Bounds on the lowest ²Σu⁺ and ⁴Σu⁺ levels of Be₄¹³⁺ (line, R = 0.8 bohr)

Three electrons move in the continuum around fixed nuclei: Be(1), Be(2), Be(3) and Be(4) lie on a line in that order, with spacing R, where R = 0.8. In atomic units Ĥ = h₁ + h₂ + h₃ + 1/r₁₂ + 1/r₁₃ + 1/r₂₃, with h = −∇²/2 − 4/r_Be(1) − 4/r_Be(2) − 4/r_Be(3) − 4/r_Be(4). Energies omit the nuclear repulsion, 3·16/0.8 + 2·16/1.6 + 16/2.4 ≈ 86.667. The point group is D∞h, of whose rotations about the z axis only multiples of 45° are used to sort the states. In each of the sectors ²Σu⁺ (transforming like z) and ⁴Σu⁺, the levels are E₀ ≤ E₁ ≤ …, with each multiplet counted once. Enclose E₀.

Bounds are rounded outwards (lower ones and ρ down, upper ones up). Percentage gaps come from the printed numbers.

The simplest bound unites the centres. With the hydrogen-like g_A = −∇²/2 − 16/r_A, h = (1/4)g_Be(1) + (1/4)g_Be(2) + (1/4)g_Be(3) + (1/4)g_Be(4), so dropping the repulsion and filling each g's shells gives at least −288 for doublets (1s² 2s) and −192 for quartets (1s 2s 2p). The states of h below −6.5 are counted by the eigenvalues above 1 of its Birman–Schwinger kernel. Expanding that in 2024 Sturmians, with a bound on the rest, shows that eigenvalue number 24 is at most 0.981, so there are only 23: 5×σg + 4×σu + 3×πu + 2×πg + δg + δu. Gaussian orbitals |i⟩ approximate those, and 2×σg + πg + σu more allow for correlation. Bounds on their residuals prove h ≥ Σ eᵢ|i⟩⟨i| − 6.5(1 − P), where P projects on all 28. These are the main ones used below, with their radius about the centre of charge, their mean inverse distance from each kind of centre (which shows where they sit) and their e:

orbital | √⟨r²⟩ | ⟨1/r_Be(1)⟩ | ⟨1/r_Be(2)⟩ | e
1σg | 0.570 | 0.98 | 2.64 | −21.463
1σu | 0.784 | 1.29 | 2.32 | −19.523
2σg | 1.16 | 2.17 | 1.15 | −16.864
2σu | 1.11 | 2.02 | 1.59 | −15.874
1πu | 0.86 | 0.81 | 1.36 | −12.328
1πg | 1.1 | 0.93 | 1.10 | −10.442
3σg | 1.1 | 0.73 | 1.27 | −10.284
4σg | 1.1 | 1.19 | 1.40 | −9.401
1δg | 1.2 | 0.67 | 0.92 | −8.279

Without repulsion a configuration has its bare energy, the sum of its e. Bazley's projection restores part of the repulsion: by Cauchy–Schwarz, 1/r₁₂ is at least the operator that is (Q r₁₂ Q)⁻¹ on a set Q of orbital pairs and 0 elsewhere. One use of it is to split Ĥ into pairs, as half the sum of hᵢ + hⱼ + 2/rᵢⱼ. Each term is then above −39.031 (³Σu⁺) as a triplet and −39.877 (¹Σg⁺) as a singlet. That gives (3/4)(−39.031 − 39.877) ≥ −59.181 for doublets, which have on average 3/2 pairs of each kind, and (3/2)(−39.031) ≥ −58.547 for quartets, whose three pairs are all triplets. With the three projected repulsions kept together, a state with an electron outside P is only known to lie above the other two electrons' bound plus that electron's −6.5. That is a ceiling on the bounds, at −41.291 − 6.5 = −47.791 for doublets and −39.985 − 6.5 = −46.485 for quartets. With all pairs in Q, the sectors with the lowest bounds are:

sector | lowest configuration | bare | configurations | E₀ ≥
²Σu⁺ | (1σg)² 1σu | −21.463 − 21.463 − 19.523 = −62.449 | 561 | −58.365
²Σg⁺ | 1σg (1σu)² | −21.463 − 19.523 − 19.523 = −60.509 | 563 | −56.775
²Πu | (1σg)² 1πu | −21.463 − 21.463 − 12.328 = −55.254 | 708 | −51.406
²Πg | (1σg)² 1πg | −21.463 − 21.463 − 10.442 = −53.368 | 708 | −50.096
²Δg | (1σg)² 1δg | −21.463 − 21.463 − 8.279 = −51.205 | 437 | −47.971
⁴Σu⁺ | 1σg 1σu 2σg | −21.463 − 19.523 − 16.864 = −57.850 | 230 | −55.074
⁴Σg⁺ | 1σg 1σu 2σu | −21.463 − 19.523 − 15.874 = −56.860 | 212 | −53.931
⁴Πg | 1σg 1σu 1πu | −21.463 − 19.523 − 12.328 = −53.314 | 327 | −50.218
⁴Πu | 1σg 1σu 1πg | −21.463 − 19.523 − 10.442 = −51.428 | 327 | −48.613
⁴Δu | 1σg 1σu 1δg | −21.463 − 19.523 − 8.279 = −49.265 | 196 | −46.710

The next bare energies in ²Σu⁺ are (1σg)² 2σu at −58.800, 1σg 1σu 2σg at −57.850 and (1σu)² 2σu at −54.920. The next bare energies in ⁴Σu⁺ are 1σg 2σg 2σu at −54.201, 1σg 1σu 3σg at −51.270 and 1σg 1σu 4σg at −50.387. With Q limited to pairs of the lowest orbitals (24 s in all), the ceiling and the first two levels' bounds are:

orbitals | ²Σu⁺ ceiling | E₀ ≥ | E₁ ≥ | ⁴Σu⁺ ceiling | E₀ ≥ | E₁ ≥
2 | −47.948 | −58.764 | −57.323 | −46.583 | −56.948 | −54.203
3 | −47.903 | −58.667 | −57.278 | −46.538 | −55.341 | −53.385
4 | −47.877 | −58.561 | −55.334 | −46.517 | −55.183 | −51.811
8 | −47.864 | −58.538 | −55.321 | −46.515 | −55.182 | −51.811
11 | −47.833 | −58.460 | −55.239 | −46.497 | −55.112 | −51.729
23 | −47.822 | −58.436 | −55.190 | −46.495 | −55.097 | −51.698
26 | −47.801 | −58.401 | −55.166 | −46.492 | −55.093 | −51.696
28 | −47.791 | −58.365 | −55.108 | −46.485 | −55.074 | −51.661

For a normalized ψ of K symmetrized correlated Gaussians, λ = ⟨Ĥ⟩ is an upper bound and r = (Ĥ − λ)ψ is the residual. If λ < ρ ≤ E₁, then (Ĥ − E₀)(Ĥ − ρ) ≥ 0, which gives Temple's E₀ ≥ λ − ‖r‖²/(ρ − λ). Even with half its kinetic energy, h is certified to stay above −35. So with T the electrons' kinetic energy and any s > 0, Ĥ + c ≥ (T + s)/2 for c = 105 + s/2. Dividing the product by Ĥ + c discounts the residual's short wavelengths, and gives the weighted bound E₀ ≥ λ − μ(ρ + c)/(ρ − λ) for a certified μ ≥ 2⟨r|(T + s)⁻¹|r⟩. Both norms are rounded up far enough to cover the rounding of λ.

²Σu⁺ has ρ = −55.11, s = 20 and c = 115:

K | λ | ‖r‖² | μ | Temple's bound | weighted bound | seconds
4 | −56.805 | 192 | 1.30 | −170.1 | −102.739 | 0.2
8 | −57.341 | 159 | 0.870 | −128.7 | −80.696 | 0.4
16 | −57.780 | 140 | 0.526 | −110.3 | −69.579 | 1.2
32 | −57.999 | 98.7 | 0.218 | −92.2 | −62.519 | 3.1
64 | −58.087 | 59.4 | 0.0743 | −78.1 | −59.582 | 12
128 | −58.115 | 33.1 | 0.0198 | −69.2 | −58.510 | 50
256 | −58.1224 | 17.6 | 0.00439 | −63.97 | −58.2097 | 180

In the last row ρ − λ = 3.0124, so the weighted bound subtracts 0.00439·59.89/3.0124 ≤ 0.0873.

⁴Σu⁺ has ρ = −51.67, s = 20 and c = 115:

K | λ | ‖r‖² | μ | Temple's bound | weighted bound | seconds
4 | −53.642 | 222 | 1.60 | −166.3 | −105.026 | 0.3
8 | −54.431 | 178 | 0.901 | −119.0 | −75.098 | 0.6
16 | −54.810 | 135 | 0.346 | −97.9 | −61.789 | 1.4
32 | −54.948 | 82.8 | 0.112 | −80.3 | −57.112 | 3.7
64 | −54.993 | 43.7 | 0.0300 | −68.2 | −55.565 | 14
128 | −55.004 | 25.9 | 0.00658 | −62.78 | −55.129 | 55
256 | −55.0066 | 11.5 | 0.00119 | −58.46 | −55.0292 | 210

In the last row ρ − λ = 3.3366, so the weighted bound subtracts 0.00119·63.33/3.3366 ≤ 0.0226.

Here are the lower bounds together. In brackets is each one's gap to the best upper bound, relative to the ionization energy (the ion's ground energy, from a separate trial function, less this level's upper bound: −41.177 + 58.122 = 16.945 for ²Σu⁺) and the mean electron repulsion (2.759 for ⁴Σu⁺).

method | ²Σu⁺ | ⁴Σu⁺
united centres | −288 (1357%) | −192 (4965%)
bare | −62.449 (26%) | −57.850 (103%)
pairs | −59.181 (6.2%) | −58.547 (128%)
Bazley, 28 orbitals | −58.365 (1.4%) | −55.074 (2.4%)
Temple | −63.97 (35%) | −58.46 (125%)
weighted | −58.2097 (0.52%) | −55.0292 (0.82%)
E₀ ∈ | [−58.2097, −58.1224] | [−55.0292, −55.0066]

⁴Σu⁺ − ²Σu⁺ is in [3.0932, 3.2031], and the first row whose bound on ⁴Σu⁺ proves that order is "bare". Adding at least 86.666 for the centres puts ²Σu⁺ above 28.456, at least 52.456 above separated ground-state Be³⁺ + Be³⁺ + Be³⁺ + Be⁴⁺ (−8 − 8 − 8 = −24). Adding at least 86.666 for the centres puts ⁴Σu⁺ above 31.636, at least 55.636 above separated ground-state Be³⁺ + Be³⁺ + Be³⁺ + Be⁴⁺. The lowest doublet is ²Σu⁺, as the same methods give ²Σg⁺ ≥ −56.775, ²Πu ≥ −51.406, ²Πg ≥ −50.096 and at least −47.971 in every other sector. The lowest quartet is ⁴Σu⁺, as the same methods give ⁴Σg⁺ ≥ −53.931, ⁴Πg ≥ −50.218, ⁴Πu ≥ −48.613 and at least −46.710 in every other sector. The last trial functions have these means, which are not bounds (Σ runs over the electrons or their pairs, and equivalent centres are averaged):

state | kinetic energy | r₁₂ | Σ1/rᵢⱼ | Σ1/r_Be(1) | Σ1/r_Be(2)
²Σu⁺ | 22.034 | 1.03 | 3.987 | 3.610 | 6.908
⁴Σu⁺ | 25.663 | 1.33 | 2.759 | 4.597 | 5.831